How much charge puts AlHe¹⁴⁺'s 3dδ level at −12.5?

An electron in ℝ³ has H = −½Δ − λ(13/r_A + 2/r_B) in atomic units, with A and B fixed 0.2 apart. 3dδ is the lowest level with axial angular momentum 2. We enclose the coupling λ at which its energy is −12.5.

Bounds are rounded outwards (lower ones down, upper ones up), and the denominator ⟨P·WP⟩ is rounded down. Gaps come from the printed bounds.

Put ξ = (r_A+r_B)/0.2, η = (r_B−r_A)/0.2 and ψ = (x+iy)²e^(−0.5ξ)P(ξ,η), with AB along z. Times 2r_Ar_B, the equation becomes LP = λWP, with W = 3ξ + 2.2η ≥ 0.8 and
LP = −(ξ²−1)(P_ξξ − P_ξ) − 6ξ(P_ξ − 0.5P) − (1−η²)(P_ηη − 0.25P) + 6ηP_η.
L is symmetric for the weight [(ξ²−1)(1−η²)]²e^(−ξ), under which ξ and η are independent, with ⟨ξ⟩ = 37/7, ⟨ξ²⟩ = 229/7, ⟨η²⟩ = 1/7, ⟨η⁴⟩ = 1/21, ⟨η⁶⟩ = 5/231 and ⟨η⁸⟩ = 5/429.

λ is the lowest eigenvalue of this problem, and Temple's bound needs a floor ρ under the second. The values of 1/λ are the eigenvalues of the attraction relative to −½Δ + 12.5. For one charge Z they are (1/5)Z times 1/3 (once), 1/4, 1/5, …, from hydrogen's levels at m = 2. By Weyl's inequality, the sum's second is at most A's second plus B's first. So 1/λ₂ ≤ (13/5)(1/4) + (2/5)(1/3), and ρ = 60/47 will do. Adding the two top ones already gives λ ≥ 1.

L acts as
L(1) = 0.25 + 3ξ − 0.25η²,
L(η) = 6.25η + 3ξη − 0.25η³,
L(η²) = −2 + 14.25η² + 3ξη² − 0.25η⁴,
so P = 13 + 5η + η² has LP = 1.25 + 39ξ + 31.25η + 15ξη + 11η² + 3ξη² − 1.25η³ − 0.25η⁴ and WP = 39ξ + 28.6η + 15ξη + 11η² + 3ξη² + 2.2η³.
Then ⟨P·LP⟩/⟨P·WP⟩ ≈ 2855.387/2838.047, the mean, is between 1.0061 and 1.00611, so λ ≤ 1.00611. The residual f = LP − 1.01WP is
1.25 − 0.39ξ + 2.364η − 0.15ξη − 0.11η² − 0.03ξη² − 3.472η³ − 0.25η⁴.
Averaged over η, f² is about 1.774 − 1.015ξ + 0.1587ξ², and its exact coefficients give ⟨f²⟩ ≤ 1.60. The variance is at most ⟨f²/W⟩/⟨P·WP⟩, and W ≥ 0.8 puts that under 1.60/(0.8×2838.047) ≤ 0.000705. Temple's bound, mean − variance/(ρ − mean), is λ ≥ 1.0061 − 0.000705/(60/47 − 1.00611) ≥ 1.0034.

Goerisch's device recovers what W ≥ 0.8 wastes: for any polynomial w, ⟨f²/W⟩ ≤ 2⟨fw⟩ − ⟨Ww²⟩ + ⟨(f−Ww)²⟩/0.8. From 2.00 at w = 0, the best w of degrees (0,1) in ξ and η gives 0.459 (λ ≥ 1.00550), (1,2) gives 0.221 (λ ≥ 1.00581), (1,4) gives 0.145 (λ ≥ 1.00591), (2,6) gives 0.0955 (λ ≥ 1.00597) and (4,8) gives 0.0773 (λ ≥ 1.00599).

At w = 0, dropping any term but the 13 from 13 + 5η + η² leaves [0.78, 1.02] without 5η and [0.994, 1.007] without η².

Lehmann's method maximizes Temple's bound over all P of given degrees in ξ and η, still with ρ = 60/47. The small w has the same degrees as P, and the large w, which the gap refers to, one more in ξ and two more in η. Each row raises whichever degree turns out to help more.
degrees | λ ≥ (small w) | λ ≥ (large w) | λ ≤ | gap/λ | time
(0,0) | 0.799 | 0.992 | 1.014 | 2.2% | 2 ms
(0,1) | 0.99888 | 1.00537 | 1.00624 | 0.086% | 3 ms
(0,2) | 1.00561 | 1.00598 | 1.00611 | 0.013% | 4 ms
(1,2) | 1.005938 | 1.006051 | 1.006089 | 0.0038% | 10 ms
(2,2) | 1.005997 | 1.006070 | 1.006088 | 0.0018% | 20 ms
(3,2) | 1.006014 | 1.006076 | 1.006088 | 0.0012% | 40 ms
(3,3) | 1.0060770 | 1.0060822 | 1.0060861 | 0.00039% | 60 ms
(4,3) | 1.0060822 | 1.0060844 | 1.0060860 | 0.00016% | 0.1 s
(5,3) | 1.00608412 | 1.00608526 | 1.00608598 | 7.2×10⁻⁵% | 0.2 s

By scaling, charges 13 and 2 at the distance 0.2λ have the energy (−12.5)/λ². By the virial theorem, distance times energy falls as they part, so AlHe¹⁴⁺ at 0.2 has 3dδ above (−12.5)/1.006085 ≥ −12.43.